Temple's inequality by Wick ordering in two dimensions

(a) A particle in two dimensions has H = −∇² + V with V = x⁴/10 + y⁴/10 + x² − xy + y² (ħ²/2m = 1). E₀ is its lowest energy. Enclose E₀ from the mean and variance of H in a Gaussian.
(b) As in (a), with V = x⁴/10 + y⁴/4 + x² − xy + y².
(c) As in (a), with V = x⁴/10 + 2y⁴ + x² − xy + y².

Bounds are rounded outwards (lower ones down, upper ones up), and energy variances are rounded up. Gaps and percentages come from the rounded numbers as printed.

(a) The ground state is unchanged by every reversal of coordinates that keeps V; let E₁ be the next such level. With V₀ = x² + y²,
  V − V₀ = (1/10)(x² − 5/2)² + (1/10)(y² − 5/2)² + (1/2)(x − y)² − 5/4
V₀'s first such excited state is the one that grows as x² times its Gaussian, at 1 + 1 + 2 + 2 = 6, so E₁ ≥ 6 − 5/4 = 19/4 = ρ. If E₁ ≥ ρ, then (H − E₀)(H − ρ) ≥ 0, so a state of mean energy η < ρ and variance σ² gives Temple's bounds η − σ²/(ρ − η) ≤ E₀ ≤ η.

If a Gaussian φ² gives x the variance α, the Wick powers :x²: = x² − α, :x³: = x³ − 3αx and :x⁴: = x⁴ − 6αx² + 3α² are orthogonal, with ⟨(:xⁿ:)²⟩ = n!αⁿ. Mixed powers are their products. In them, the constant term of Hφ/φ is η and the rest gives σ².

Take φ = e^(−x²/2 − y²/2), with variances (1/2, 1/2). Then
  Hφ/φ = x⁴/10 + y⁴/10 − xy + 2
    = (1/10):x⁴: + (1/10):y⁴: + (3/10):x²: − :xy: + (3/10):y²: + 43/20
  σ² = (1/10)²(3/2) + (1/10)²(3/2) + (3/10)²(1/2) + (1/4) + (3/10)²(1/2) ≤ 0.37
with 68% of that from :xy:. So η = 43/20 and E₀ ≥ 43/20 − 0.37/(19/4 − 43/20) = 261/130 > 2.007.

Take φ = e^(−5x²/8 − 5y²/8), with variances (2/5, 2/5). Then
  Hφ/φ = x⁴/10 + y⁴/10 − 9x²/16 − xy − 9y²/16 + 5/2
    = (1/10):x⁴: + (1/10):y⁴: − (129/400):x²: − :xy: − (129/400):y²: + 1073/500
  σ² = (1/10)²(384/625) + (1/10)²(384/625) + (129/400)²(8/25) + (4/25) + (129/400)²(8/25) ≤ 0.239
with 67% of that from :xy:. So η = 1073/500 and E₀ ≥ 1073/500 − 0.239/(19/4 − 1073/500) > 2.054.

So 2.054 ≤ E₀ ≤ 2.146, a gap of 4.4% of the zero-point energy. Numerically (uncertified) E₀ ≈ 2.0843. On the same scale the lower bounds 2.007 and 2.054 miss it by 3.7% and 1.5%, and the upper bounds 2.150 and 2.146 by 3.2% and 3.0%.

(b) With V₀ = x² + y²,
  V − V₀ = (1/10)(x² − 5/2)² + (1/4)(y² − 1)² + (1/2)(x − y)² − 7/8
V₀'s first such excited state is the one that grows as x² times its Gaussian, at 1 + 1 + 2 + 2 = 6, so E₁ ≥ 6 − 7/8 = 41/8 = ρ.

Take φ = e^(−x²/2 − y²/2), with variances (1/2, 1/2). Then
  Hφ/φ = x⁴/10 + y⁴/4 − xy + 2
    = (1/10):x⁴: + (1/4):y⁴: + (3/10):x²: − :xy: + (3/4):y²: + 181/80
  σ² = (1/10)²(3/2) + (1/4)²(3/2) + (3/10)²(1/2) + (1/4) + (3/4)²(1/2) ≤ 0.685
with 41% of that from :y²:. So η = 181/80 and E₀ ≥ 181/80 − 0.685/(41/8 − 181/80) = 7413/3664 > 2.023.

Take φ = e^(−5x²/8 − 5y²/8), with variances (2/5, 2/5). Then
  Hφ/φ = x⁴/10 + y⁴/4 − 9x²/16 − xy − 9y²/16 + 5/2
    = (1/10):x⁴: + (1/4):y⁴: − (129/400):x²: − :xy: + (3/80):y²: + 1109/500
  σ² = (1/10)²(384/625) + (1/4)²(384/625) + (129/400)²(8/25) + (4/25) + (3/80)²(8/25) ≤ 0.239
with 67% of that from :xy:. So η = 1109/500 and E₀ ≥ 1109/500 − 0.239/(41/8 − 1109/500) > 2.135.

So 2.135 ≤ E₀ ≤ 2.218, a gap of 3.8% of the zero-point energy. Numerically (uncertified) E₀ ≈ 2.1683. On the same scale the lower bounds 2.023 and 2.135 miss it by 6.7% and 1.5%, and the upper bounds 2.263 and 2.218 by 4.4% and 2.3%.

(c) With V₀ = x² + y²,
  V − V₀ = (1/10)(x² − 5y²/3 − 5/3)² + (31/18)(y² − 8/31)² + (1/3)(xy − 1/2)² + (1/3)(x − y)² − 59/124
V₀'s first such excited state is the one that grows as x² times its Gaussian, at 1 + 1 + 2 + 2 = 6, so E₁ ≥ 6 − 59/124 > 11/2 = ρ.

Take φ = e^(−x²/2 − y²), with variances (1/2, 1/4). Then
  Hφ/φ = x⁴/10 + 2y⁴ − xy − 3y² + 3
    = (1/10):x⁴: + 2:y⁴: + (3/10):x²: − :xy: + 27/10
  σ² = (1/10)²(3/2) + 2²(3/32) + (3/10)²(1/2) + (1/8) ≤ 0.56
with 67% of that from :y⁴:. So η = 27/10 and E₀ ≥ 27/10 − 0.56/(11/2 − 27/10) = 5/2 = 2.5.

So 2.500 ≤ E₀ ≤ 2.700, a gap of 7.5% of the zero-point energy. Numerically (uncertified) E₀ ≈ 2.6539. On the same scale the lower bound misses it by 5.8%, and the upper by 1.7%.